Closed-form bounds for a benzenoid C₃₃H₁₉ radical of eight rings in the Hubbard model

The molecule is C₃₃H₁₉, with the SMILES [CH]1C=CC=C2C=CC3=C4C=CC5=CC=CC=C5C4=C4C(=CC5=CC=CC6=C5C4=CC=C6)C3=C12. Its 33 carbons, numbered in that order, have one π orbital each, and the 40 bonds are 1–2–…–31, 32–33, 1–33, 5–33, 8–32, 9–18, 12–17, 19–28, 20–32, 22–27 and 26–31. The Hamiltonian is H = −t Σ hᵢⱼ + U Σ nᵢ↑nᵢ↓, where hᵢⱼ = Σσ (c†ᵢσ cⱼσ + h.c.) hops along a bond. Here t = 1 and U = 8, so energies are in units of t.

We bracket E₀, the lowest energy of this finite lattice model with 33 π electrons, from the bond graph and its spectrum. Working figures are rounded, while bounds come from interval arithmetic.

Bounds are rounded outwards (lower ones down, upper ones up), and working figures to the nearest. Gaps and percentages come from the printed bounds.

The graph is bipartite, with the 17 atoms 1, 3, 5, 7, 9, 11, 13, 15, 17, 19, 21, 23, 25, 27, 29, 31 and 32 on one sublattice and 16 on the other, so by Lieb's theorem the ground state has spin 1/2. Its adjacency matrix A has one zero eigenvalue, and the others are ±x, where y = x² solves y¹⁶ − 40y¹⁵ + 719y¹⁴ − … + 7817 = 0. So x = 2.6477, 2.3810, 2.3018, 1.9695, 1.7611, 1.7578, 1.5353, 1.3915, 1.3596, 1.1779, 1 (three times), 0.8591, 0.6167 and 0.5513. Dropping the repulsion gives E₀ ≥ −2Σx ≥ −46.621.

At half filling the repulsion equals 4Σ(nᵢ − 1)². Give each atom all of its repulsion and half of each hop. Its d neighbours act as one orbital with hopping √d/2, so that star's lowest energy is 2 − √(4 + d). With 19 of degree 2 and 14 of degree 3, E₀ ≥ −19×0.4495 − 14×0.6458 = −17.5817.

Langer and Mattis's bound splits H − 66 by spin, into two copies of Tσ + 2Σsᵢ(nᵢσ − ½), where Tσ is one spin's hopping and sᵢ = 2nᵢ,−σ − 1 = ±1 is conserved. With s the diagonal matrix of those signs, each is at least −½tr√(A² + 4 − 2(As + sA)). Changing sign on one sublattice reverses only the last term, so by concavity it can be dropped:
E₀ ≥ 66 − tr√(A² + 4) ≈ 66 − 2(3.3182 + 3.1095 + 3.0493 + 2.8069 + 2.6649 + 2.6627 + 2.5213 + 2.4364 + 2.4184 + 2.3211 + 3×2.2361 + 2.1767 + 2.0929 + 2.0746) − 2 = −16.7224, and the certified bound is E₀ ≥ −16.723.

Counting closed walks avoids the eigenvalues. From tr A² = 80, Jensen's inequality gives E₀ ≥ 66 − 33√(80/33 + 4) ≥ −17.643. The graph has 40 bonds, 61 two-bond paths, 96 three-bond paths, 14 three-armed stars and eight 6-cycles, so tr A⁴ = 2×40 + 4×61 = 324 and tr A⁶ = 2×40 + 12×61 + 6×96 + 12×14 + 12×8 = 1652. The Gauss rule with these moments of y = x² has nodes at the roots of 1073y² − 7149y + 6796, 1.1487 and 5.5140, with weights 23.3571 and 9.6429. It can only overestimate √(y + 4), whose fourth derivative is negative, so E₀ ≥ −16.743, which recovers 98% of the 0.920 that Jensen lost.

For upper bounds, let the two spins fill the negative levels of −A with opposite staggered potentials ±Δ. At Δ = 3.7, with ω = √(x² + Δ²), each eigenvalue ±x contributes −x²/ω to the hopping energy and Δ/ω to the total staggered moment.

x | eigenvalues | ω | x²/ω | Δ/ω
2.6477 | 2 | 4.5498 | 1.5408 | 0.8132
2.3810 | 2 | 4.3999 | 1.2885 | 0.8409
2.3018 | 2 | 4.3576 | 1.2159 | 0.8491
1.9695 | 2 | 4.1915 | 0.9254 | 0.8827
1.7611 | 2 | 4.0977 | 0.7569 | 0.9029
1.7578 | 2 | 4.0963 | 0.7543 | 0.9033
1.5353 | 2 | 4.0059 | 0.5884 | 0.9236
1.3915 | 2 | 3.9530 | 0.4898 | 0.9360
1.3596 | 2 | 3.9419 | 0.4689 | 0.9386
1.1779 | 2 | 3.8830 | 0.3573 | 0.9529
1.0000 | 6 | 3.8328 | 0.2609 | 0.9654
0.8591 | 2 | 3.7984 | 0.1943 | 0.9741
0.6167 | 2 | 3.7510 | 0.1014 | 0.9864
0.5513 | 2 | 3.7408 | 0.0812 | 0.9891
0.0000 | 1 | 3.7000 | 0.0000 | 1.0000

The hopping energy is −19.0916, and the moment per atom is m = 0.92661. Each atom's double occupancy is (1 − mᵢ²)/4, and uneven moments only lower the total, so this spin-density wave's repulsion is at most 66(1 − m²) ≈ 9.3320, and E₀ ≤ −9.759. A self-consistent unrestricted determinant reaches −9.771, with |n↑ − n↓| = 0.94 (1, 2, 3, 4, 6, 7, 10, 11, 13, 14, 15, 16, 21, 23, 24, 25, 29, 30, 31) and 0.91 (5, 8, 9, 12, 17, 18, 19, 20, 22, 26, 27, 28, 32, 33) on the atoms in brackets.

A product of singlets puts the six-electron ground state on the hexagons {1, 2, 3, 4, 5, 33}, {8, 9, 18, 19, 20, 32}, {12, 13, 14, 15, 16, 17} and {22, 23, 24, 25, 26, 27} (at most −2.0481 each) and the two-electron one on 6–7, 10–11, 28–29 and 30–31 (4 − √20 = −0.4721 each), and leaves one electron on atom 21. The other 12 bonds average to zero, so E₀ ≤ −10.080.

With the product of singlets, −16.723 ≤ E₀ ≤ −10.080, a gap of 66% of that state's binding energy from separate atoms. The ground state is also a trial state at any other U′, with energy E₀ + (U′ − 8)D, where D = Σ⟨nᵢ↑nᵢ↓⟩. Langer and Mattis's bound is −29.266 at U′ = 3 and −6.015 at U′ = 26, so (−6.015 + 10.080)/18 ≤ D ≤ (−10.080 + 29.266)/5. The mean double occupancy D/33 therefore lies between 0.006 and 0.117.